Ground state of a quantum tree with five Dirichlet ends

The wires are AB, BC, BD, BE, CF, DG, EH, FI, IJ, CO, DO, EO, FO, IO of length 1. On each, the Hamiltonian is −d²/dx². At an end marked O, ψ = 0. At the vertices A to J, ψ is continuous and its outgoing slopes add up to zero. Bound the lowest level λ₁.

Bounds are rounded outwards (lower ones down, upper ones up), and the tabulated energies are rounded up. Gaps come from the printed bounds.

The total length is 14, and cutting AB, DG, EH or IJ would isolate a part from O, so rearrangement onto an interval with one free end gives λ₁ ≥ π²/784 ≥ 0.0125.

The torsion function w solves −w″ = 1. Its vertex values, named after the vertices, obey Σ(own − neighbour's)/ℓ = Σℓ/2, summed over a vertex's wires, of lengths ℓ:

2A − 2B = 1
−A + 4B − C − D − E = 2
−2B + 6C − 2F = 3
−2B + 6D − 2G = 3
−2B + 6E − 2H = 3
−2C + 6F − 2I = 3
−2D + 2G = 1
−2E + 2H = 1
−2F + 6I − 2J = 3
−2I + 2J = 1

So (A, B, C, D, E, F, G, H, I, J) = (163, 142, 95, 113, 113, 80, 134, 134, 82, 103)/42.

wire | ℓ | w, with x from the first end | maximum | ∫w | ∫w²
AB | 1 | 163/42 − x²/2 | 163/42 at A | 26/7 | 13.818
BC | 1 | 71/21 − 13x/21 − x²/2 | 71/21 at B | 61/21 | 8.543
BD | 1 | 71/21 − 4x/21 − x²/2 | 71/21 at B | 131/42 | 9.770
BE | 1 | 71/21 − 4x/21 − x²/2 | 71/21 at B | 131/42 | 9.770
CF | 1 | 95/42 + x/7 − x²/2 | 2.272 at x = 1/7 | 13/6 | 4.706
DG | 1 | 113/42 + x − x²/2 | 67/21 at G | 127/42 | 9.166
EH | 1 | 113/42 + x − x²/2 | 67/21 at H | 127/42 | 9.166
FI | 1 | 40/21 + 23x/42 − x²/2 | 2.055 at x = 23/42 | 2.012 | 4.049
IJ | 1 | 41/21 + x − x²/2 | 103/42 at J | 16/7 | 5.247
CO | 1 | 95/42 − 37x/21 − x²/2 | 95/42 at C | 17/14 | 1.902
DO | 1 | 113/42 − 46x/21 − x²/2 | 113/42 at D | 10/7 | 2.645
EO | 1 | 113/42 − 46x/21 − x²/2 | 113/42 at E | 10/7 | 2.645
FO | 1 | 40/21 − 59x/42 − x²/2 | 40/21 at F | 29/28 | 1.376
IO | 1 | 41/21 − 61x/42 − x²/2 | 41/21 at I | 1.060 | 1.442

For a positive function, the least value of −w″/w is a lower bound (Barta), so λ₁ ≥ 1/max w ≥ 0.2576. As a trial state, w gives λ₁ ≤ ∫w/∫w² ≈ 31.54/84.25, at most 0.3744.

Grounding one more vertex (ψ = 0 there) gives a lowest level of at most λ₂. The new torsion function peaks at 2.449 for A, 57/26 for B, 11/4 for C, 2.609 for D, 2.609 for E, 7/2 for F, 3.284 for G, 3.284 for H, 97/26 for I and 3.809 for J. With B grounded it has A = 1/2, C = 25/26, D = 1, E = 1, F = 18/13, G = 3/2, H = 3/2, I = 22/13, J = 57/26 and peaks at J, so Barta gives λ₂ ≥ 0.456.

With more digits, the energy of w is 31.536/84.246 ≈ 0.37433, and its variance is 14/84.246 − 0.37433² ≈ 0.02606. Temple's bound is 0.37433 − 0.02606/(0.456 − 0.37433), so λ₁ ≥ 0.0552, no better than Barta's 0.2576. Each further step solves −v″ = w and replaces w by v. The table gives its energy and variance, and Temple's bound both with λ₂ ≥ 0.456 and with λ₂ ≥ 0.663, which an exact count of levels proves.

step | upper | variance | lower, with 0.456 | with 0.663 | smaller gap/upper | time so far
1 | 0.37434 | 0.02606 | 0.0552 | 0.2840 | 24% | <1 ms
2 | 0.36047 | 0.001476 | 0.3450 | 0.3555 | 1.4% | 2 ms
3 | 0.3573 | 0.00039 | 0.3533 | 0.3560 | 0.36% | 5 ms
4 | 0.356384 | 0.000112 | 0.35525 | 0.35601 | 0.10% | 7 ms